Excited levels of a Klapisch-type model potential, bounded by tangent power laws

In the continuum in three dimensions, H = −½∇² + V(r) in atomic units, with V(r) = −(1 + 4e^(−4r) + 10r e^(−2r))/r. A level (n,ℓ) has n radial nodes and angular momentum ℓ. Bound (1,4), (2,2), (3,1), (3,4) and (6,0), with errors relative to each level's binding energy.

Bounds are rounded outwards (lower ones down, upper ones up). Errors and gaps come from the printed numbers; errors marked "under" are worst cases, rounded up.

Here V′ = 1/r² + 20e^(−2r) + 4(1 + 4r)e^(−4r)/r² is positive, and V″ = −2/r³ − 40e^(−2r) − 8(1 + 4r + 8r²)e^(−4r)/r³. If V is a convex function of h(r), each tangent c + a h lies below V and bounds every level from below, by min–max. Concavity gives upper bounds. Any contact radius t is valid. The tables round the best t, and give the tangent's a and c, the level in the potential a h, and the bound that results. Errors are measured from the middle of the node count's intervals, in the last table.

For h = −1/r, rV″ + 2V′ = 8(5 − 5r − 8e^(−2r))e^(−2r) is negative, so V is concave in h. Then a = 1 + 20t²e^(−2t) + (4 + 16t)e^(−4t) and c = (20t − 10)e^(−2t) + 16e^(−4t). The Coulomb levels give E ≤ c − 0.5a²/N², with N = n + ℓ + 1. This is best where t³V′ = t + 20t³e^(−2t) + 4t(1 + 4t)e^(−4t) equals N².
level | N | t | a | c | level of a h | upper | error
(1,4) | 6 | 36 | 1.00000000 | 4×10⁻²⁹ | −0.0138888889 | −0.013888888 | under 0.0004%
(2,2) | 5 | 25 | 1.0000 | 9×10⁻²⁰ | −0.020000 | −0.01999 | 1.5%
(3,1) | 5 | 25 | 1.000 | 9×10⁻²⁰ | −0.02000 | −0.0199 | 27%
(3,4) | 8 | 64 | 1.0000000 | 3×10⁻⁵³ | −0.0078125000 | −0.007812499 | 0.00028%
(6,0) | 7 | 49 | 1.000 | 3×10⁻⁴⁰ | −0.010204 | −0.0102 | 27%

From below, V ≥ −5/r gives E ≥ −12.5/N²: −0.348 for (1,4), −0.500 for (2,2), −0.500 for (3,1), −0.196 for (3,4) and −0.256 for (6,0).

A validated node count gives the true levels. They are shown with the gap between the best bounds above and the uncertified mean radius:
level | E between | envelope gap | ⟨r⟩
(1,4) | −0.01388893 and −0.01388891 | 2410% | 44.0
(2,2) | −0.020296 and −0.020295 | 2370% | 33.9
(3,1) | −0.02722 and −0.02721 | 1760% | 26.7
(3,4) | −0.007812521 and −0.007812520 | 2410% | 86.0
(6,0) | −0.013918 and −0.013917 | 1770% | 53.9

Of the four steps between these levels in order of energy, the envelopes prove none. Concavity in −1/r itself (Baumgartner–Grosse–Martin) puts (3,1) below (2,2), in fact by 0.0069.